Delsarte–Yudin and Cohn–Woo three-point bounds for 32 axes on ℝP⁷ with the inverse-cube repulsion 1/r³

N = 32 undirected axes in ℝ⁸ act as classical particles. Two at an angle θ have the distance r = sin θ. The energy E sums 1/r³ over all 496 pairs, and E₀ is its minimum.

Bounds are rounded outwards (lower ones down, upper ones up). The percentages that pairs and triples leave or close come from the printed bounds.

With t = cos²θ, a pair has f(t) = 1/(1 − t)^(3/2). The zonal polynomials of ℝP⁷ are P₁ = (8t − 1)/7, P₂ = (40t² − 20t + 1)/21, P₃ = (896t³ − 840t² + 180t − 5)/231, P₄ = (3840t⁴ − 5376t³ + 2240t² − 280t + 5)/429, … By the addition theorem, each structure factor S_k = 1 + (1/16) Σ_pairs P_k(t) is a sum of squares. For h = Σ c_k P_k,
E = 512 c₀ − 16 h(1) + Σ_pairs (f − h) + 16 Σ_(k≥1) c_k S_k,
so E₀ ≥ 512 c₀ − 16 h(1) if h ≤ f and c₁, c₂, … ≥ 0.

Where should h touch f? The uniform moments are ⟨t^j⟩ = 1/8, 3/80, … If S₁ to S_m vanished, a particle's 31 partners would have Σ t^j = 32⟨t^j⟩ − 1 = 3, 1/5, … up to j = m. Rule m, the Gauss or Radau quadrature for these sums, puts w partners at each root t of a polynomial. As f's derivatives are nonnegative, its Hermite interpolant there is an h ≤ f. Each has c_k ≥ 0, and proves E₀ ≥ 16 Σ w f. The last column is the rule's own 1 + Σ w P_(m+1)(t), which no real configuration can make negative. All entries are calculated from the unrounded t and w.
m | polynomial | t (w) | f(t) | lower bound | S_(m+1)
1 | 31t − 3 | 3/31 (31) | 1.165 | 577.81 | 0.17
At m = 2 the rule needs w = −14 at t = 0. Rule 1 has S₃ = 1.7, S₄ = 0.59, S₅ = 1.2, S₆ = 0.99, S₇ = 0.94, and nothing negative up to k = 12, so by duality those degrees add nothing.

The tangent at t = 0.1 is, to 5 decimals,
h = 1.17121 + 1.95202(t − 0.1)
= 0.97601 + 1.95202t
= 1.22001 + 1.70802 P₁.
Here f − h = (t − 0.1)² f⁽²⁾(ξ)/2 ≥ 0, h(1) = 2.92803 and E₀ ≥ 577.7.

Rule 1 needs equiangular axes with Σ_z (x·z)(z·y) = 4 x·y. Among the 30 triangles on a pair, positive minus negative products of cosines would number 2/√t = 6.4291, so 18.2146 would be positive, which isn't an integer. About one particle, each of its partners would see others at azimuthal cosines 0.237 (×18.215), −0.452 (×11.785), so (from the unrounded values) their structure factors on S⁶ would start 0, 0, 0.24, 0.15, 2, 1.61.

For three distinct particles x, y, z let u = x·y, v = x·z, p = y·z − uv and q = (1 − u²)(1 − v²). The zonal polynomials of the azimuths about x become Q₀ = 1, Q₁ = p, Q₂ = (7p² − q)/6, Q₃ = (3p³ − pq)/2, Q₄ = (33p⁴ − 18p²q + q²)/16, Q₅ = (143p⁵ − 110p³q + 15pq²)/48, … Averaged over triples, for i, j of the parity of k, M_k[i, j] = 30⟨u^i v^j Q_k⟩ + ⟨u^(i+j) (1 − u²)^k⟩ is positive semidefinite, by the same addition theorem, and the Gram determinant requires q ≥ p². A semidefinite program adds this up to total degree D, and interval arithmetic verifies its bound (D = 20 lost precision and is left out).
D | moments | nearest shells t (w) with w > 0.06, uncertified | lower bound | seconds
8 | 14 | 0.1 (31) | no gain | 0.2
12 | 33 | 0.1 (31) | no gain | 0.4
16 | 63 | 0.1 (31) | no gain | 1.5

The best of 1000 numerical descents has, numerically, 4 kinds of site (16 + 8 + 4 + 4), with t from 0.047 to 0.184. Its verified energy gives 577.81 ≤ E₀ ≤ 579.18. Random positions average 673.63, so the correlation energy (the amount that the upper bound saves) is 94.45. Pairs alone leave 1.5% of the correlation energy. Triples close 0% of that at D = 8, 0% at D = 12 and 0% at D = 16, leaving 1.5%.